First hole band in a continuum model of twisted bilayer MoTe₂ at 2.5°

Take a moiré period of 8.1 nm and a mass of 0.6 mₑ, rounded so that a wave p = (h, j), in reciprocal vectors 60° apart, costs 51|p|² = 51(h² + hj + j²) meV. Summing over g = (1, 0), (−1, 1), (0, −1), and with illustrative couplings, one valley's holes see −10 Σ cos(g·r + 145°) in layer 1 and −10 Σ cos(g·r − 145°) in layer 2. Tunnelling out of layer 2 multiplies by −13 Σ exp(iq·r), over q = (−1/3, −1/3), (2/3, −1/3), (−1/3, 2/3). Bloch vector k has p = k + G + K in layer 1 and k + G − K in layer 2, with K = (1/3, 1/3). G is any reciprocal vector. With bands E₁(k) ≤ E₂(k) ≤ …, bound the first one's width W and the gap Δ = min E₂ − max E₁, and test whether the band is topological.

Bounds not marked as approximate are rounded outwards (lower ones down, upper ones up), scaled squared distances up and margins down. Percentages and bounds on W and Δ come from the printed numbers.

The potential is at least −27.2 and the tunnelling at most 39 in norm, so H ≥ 51|p|² − 66.2. Using that on the waves beyond a cutoff, in the Schur complement, gives a lower matrix to set against Ritz's. At Γ and ±K, combine each wave with its turns by 120°, which takes (1, 0) to (−1, 1), and by 240°, weighted by 1, ωᵐ and ω²ᵐ, with ω = exp(2πi/3). H conserves this rotation index m, and the waves with |p|² ≤ 1/3 give these small matrices:

k | m | layer: diagonal entry | size of coupling | lowest level ≤ | with more waves
Γ | 0 | 1: 17 − 10 cos 145° ≈ 25.192; 2: 17 − 10 cos 145° ≈ 25.192 | 26 | −0.80 | [−1.49, −1.48]
Γ | 1 | 1: 17 − 10 cos 265° ≈ 17.872; 2: 17 − 10 cos 265° ≈ 17.872 | 13 | 4.88 | [1.64, 1.65]
Γ | 2 | 1: 17 − 10 cos 25° ≈ 7.94; 2: 17 − 10 cos 25° ≈ 7.94 | 13 | −5.06 | [−5.57, −5.56]
K | 0 | 1: 17 − 10 cos 145° ≈ 25.19; 2: 0 | 13√3 | −13.20 | [−14.14, −14.13]
K | 1 | 1: 17 − 10 cos 25° ≈ 7.94 | – | 7.94 | [0.87, 0.88]
K | 2 | 1: 17 − 10 cos 265° ≈ 17.872 | – | 17.88 | [8.97, 8.98]

Inversion with the layers swapped gives −K the levels of K, with the same m. In the whole zone |k| ≤ 1/√3, and one lower matrix serves for all levels below 2 if the omitted waves lie higher:

waves | omitted waves at least | upper − lower for E₁ and E₂ at the corners
24 | 51(√(13/3) − 1/√3)² − 66.2 ≈ 49 | up to about 0.19
42 | 51(√(19/3) − 1/√3)² − 66.2 ≈ 126 | up to about 0.0079

The symmetry k → −k, the rotations and a mirror with complex conjugation leave 1/12 of the zone, a triangle with corners Γ = (0, 0), M = (1/2, 0) and K = (1/3, 1/3). Cut it into cells, and let μ ≤ E₁ be the lower matrix's least eigenvalue. For any point c, μ − 51|k − c|² is concave in k, so its least value at the corners bounds the whole cell. With rounded entries, four triangles give E₁ ≥ −14.45:

corners | μ there | c | 51 × squared distance to c | least difference
Γ, M, (1/6, 1/6) | −5.57, −13.21, −11.44 | (0.4, 0) | 8.16, 0.51, 2.21 | −13.73
(1/6, 1/6), (1/3, 1/12), K | −11.44, −12.70, −14.15 | (0.33, 0.27) | 2.77, 1.75, 0.22 | −14.45
(1/3, 1/12), (5/12, 1/6), K | −12.70, −13.69, −14.15 | (0.33, 0.27) | 1.75, 0.48, 0.22 | −14.45
(1/3, 1/12), M, (5/12, 1/6) | −12.70, −13.21, −13.69 | (0.44, 0.12) | 0.85, 0.56, 0.09 | −13.78

From above, freeze each cell's lowest state at its centre. Its energy is convex in k, so the corners prove E₁ ≤ −3.71:

corners | frozen state's energy there
Γ, (1/4, 0), (1/12, 1/12) | −3.71, −9.81, −7.81
(1/12, 1/12), (1/4, 0), (1/6, 1/6) | −7.85, −9.93, −11.08
(1/6, 1/6), M, K | −10.94, −11.75, −13.31
(1/4, 0), M, (1/6, 1/6) | −10.29, −12.70, −10.45

E₂ is bounded from below like E₁, after adding to the lower matrix a large multiple of the projector on the centre's lowest state, which has rank one. Conversely, E₁ ≤ −14.1392 at K, E₁ ≥ −5.5635 at Γ and E₂ ≤ −2.1780 at M, so Δ ≤ 3.3855 and W ≥ 8.5757. The slack is the distance to that, as a share of it. Now bisect the worst cell repeatedly, each half keeping its parent's bound if that is better. Here the corner values and distances aren't rounded.

triangles, at most | min E₁ ≥ | max E₁ ≤ | min E₂ ≥ | W ≤ | slack | time
4 | −14.38 | −3.71 | −3.70 | 10.67 | 24% | 83 ms
16 | −14.1435 | −5.5623 | −2.3107 | 8.5812 | 0.064% | 0.4 s
64 | −14.1435 | −5.5623 | −2.1825 | 8.5812 | 0.064% | 0.9 s

So 8.5757 ≤ W ≤ 8.5812 and 3.3798 ≤ Δ ≤ 3.3855 meV. The band is isolated, with Δ/W ≥ 0.39, and has m = 2, 0 and 0 at Γ, K and −K. Up to sign, their sum is the Chern number modulo 3, so it isn't zero.

As the bias (half of which is added to layer 1, and half taken from the last layer) varies from its 0 meV, these are the lowest state's m and the least margin by which it lies below the next:

bias | Γ | K | −K
0 | 2, by 4.0 | 0, by 15 | 0, by 15
5 | 2, by 4.2 | 0, by 18 | 0, by 11
15 | 2, by 5.4 | 0, by 25 | 0, by 5.9
40 | 2, by 8.9 | 0, by 40 | 1, by 4.0
80 | 2, by 10 | 0, by 46 | 1, by 10

So bands 1 and 2 touch at −K between 15 and 40.